The lowest band of a two-dimensional electron in a reversing magnetic field

H = −∂²/∂x² + (−i∂/∂y − A(x))² acts in the continuum plane. The field B = A′ is −1 for x < 0, 2 for 0 < x < 1 and 1 for x > 1, and A(0) = 0. Enclose E, the bottom of the spectrum.

Bounds are rounded outwards (lower ones down, upper ones up), and the least values of G and the parabolas' minima are rounded down. Gaps come from the printed numbers.

Here A = −x, 2x and x + 1 in turn. For ψ = e^(iky)f(x), the potential for f is (A − k)², with lowest level E(k). The commutator of the two velocities gives H ≥ B ≥ −1. Dropping the field altogether gives 0.

From above, take f = 6 − x − x² on −3 < x < 2, and 0 elsewhere.
x | ∫f² | ∫f′² | ∫Af² | ∫A²f²
−3 to 0 | 711/10 | 21 | 1431/20 | 3564/35
0 to 1 | 811/30 | 13/3 | 709/30 | 3056/105
1 to 2 | 181/30 | 49/3 | 821/60 | 3284/105
The best k is ⟨A⟩ ≈ 1.04512, with energy 0.4000 + 1.5572 − 1.0923, so E ≤ 0.865.

At k = 1, for any continuous F, expanding ∫(f′ + Ff)² ≥ 0 bounds E(k) by the least of G = F′ − F² + (A − 1)².
x | F | G | least
below −2 | 0.68 + 0.9x | 1.4376 + 0.776x + 0.19x² | 0.645
−2 to −1.75 | 0.64 + 0.88x | 1.4704 + 0.8736x + 0.2256x² | 0.624
−1.75 to −1.5 | 0.64 + 0.88x | 1.4704 + 0.8736x + 0.2256x² | 0.632
−1.5 to −1.25 | 0.58 + 0.84x | 1.5036 + 1.0256x + 0.2944x² | 0.627
−1.25 to −1 | 0.53 + 0.8x | 1.5191 + 1.152x + 0.36x² | 0.641
−1 to −0.75 | 0.45 + 0.72x | 1.5175 + 1.352x + 0.4816x² | 0.647
−0.75 to −0.5 | 0.36 + 0.6x | 1.4704 + 1.568x + 0.64x² | 0.654
−0.5 to −0.25 | 0.26 + 0.4x | 1.3324 + 1.792x + 0.84x² | 0.646
−0.25 to 0 | 0.19 + 0.12x | 1.0839 + 1.9544x + 0.9856x² | 0.656
0 to 0.25 | 0.19 + 0.48x | 1.4439 − 4.1824x + 3.7696x² | 0.633
0.25 to 0.5 | 0.08 + 0.92x | 1.9136 − 4.1472x + 3.1536x² | 0.628
0.5 to 0.75 | 0.02 + 1.04x | 2.0396 − 4.0416x + 2.9184x² | 0.640
0.75 to 1 | 0.02 + 1.04x | 2.0396 − 4.0416x + 2.9184x² | 0.650
above 1 | 0.16 + 0.9x | 0.8744 − 0.288x + 0.19x² | 0.776
So E(1) ≥ 0.624, against an uncertified estimate of 0.757.

Outside −2.5 ≤ k ≤ 4.5, |A − k| ≥ 2.5 for 0 ≤ x ≤ 1. Any zero of A − k then has 2.5 magnetic lengths of uniform field on each side. Cut out with Neumann ends, that oscillator starts above 0.98|B|, and the potential is higher everywhere else, so E(k) ≥ 0.98. In between, E(k) − k² is a minimum of functions linear in k, so it's concave and lies above its chords. Fine step potentials bound E(k) at each node:
k | E(k) ≥ | parabola below E back to the last node (rounded) | its minimum
−2.5 | 10.255 | – | –
0.3 | 1.018 | k² − 1.0989k + 1.2577 | 1.018 at 0.3
0.8 | 0.769 | k² − 1.5980k + 1.4074 | 0.768 at 0.80
0.93 | 0.756 | k² − 1.8300k + 1.5930 | 0.755 at 0.92
1 | 0.757 | k² − 1.9157k + 1.6727 | 0.755 at 0.958
1.1 | 0.765 | k² − 2.0200k + 1.7770 | 0.756 at 1.01
1.4 | 0.829 | k² − 2.2867k + 2.0703 | 0.763 at 1.14
2 | 0.967 | k² − 3.1700k + 3.3070 | 0.794 at 1.59
2.6 | 0.998 | k² − 4.5483k + 6.0637 | 0.891 at 2.27
3.2 | 0.999 | k² − 5.7983k + 9.3137 | 0.908 at 2.90
3.8 | 0.999 | k² − 7.0000k + 13.1590 | 0.909 at 3.50
4.5 | 0.999 | k² − 8.3000k + 18.0990 | 0.876 at 4.15
The weakest stretch, 0.93 to 1, gives E ≥ 0.755.

Finite elements at k = 0.958 give E ≤ 0.75666. Adding nodes where the bound is weakest, with each E(k) bounded to five places:
nodes | weakest k | lower | gap/max abs(B) | seconds
2 | 1.66 | −7.1 | 3.9 | 0.8
4 | 0.78 | −0.6 | 0.68 | 1
7 | 0.61 | 0.60 | 0.078 | 2
11 | 0.93 | 0.7525 | 0.0021 | 3
14 | 0.95 | 0.75650 | 8.0e-5 | 4
With 14 nodes, the parabolas stay above the unrounded upper bound outside [0.93, 1], so any minimizing k lies there.

At k = 0.958, ⟨x⟩ ≈ −0.53, ⟨(A − k)²⟩ ≈ 0.403 and E″ ≈ 0.98, and the regions hold 0.7251, 0.2381 and 0.0368 of the state (uncertified). The band dips at least 0.243 below the bulk Landau level 1.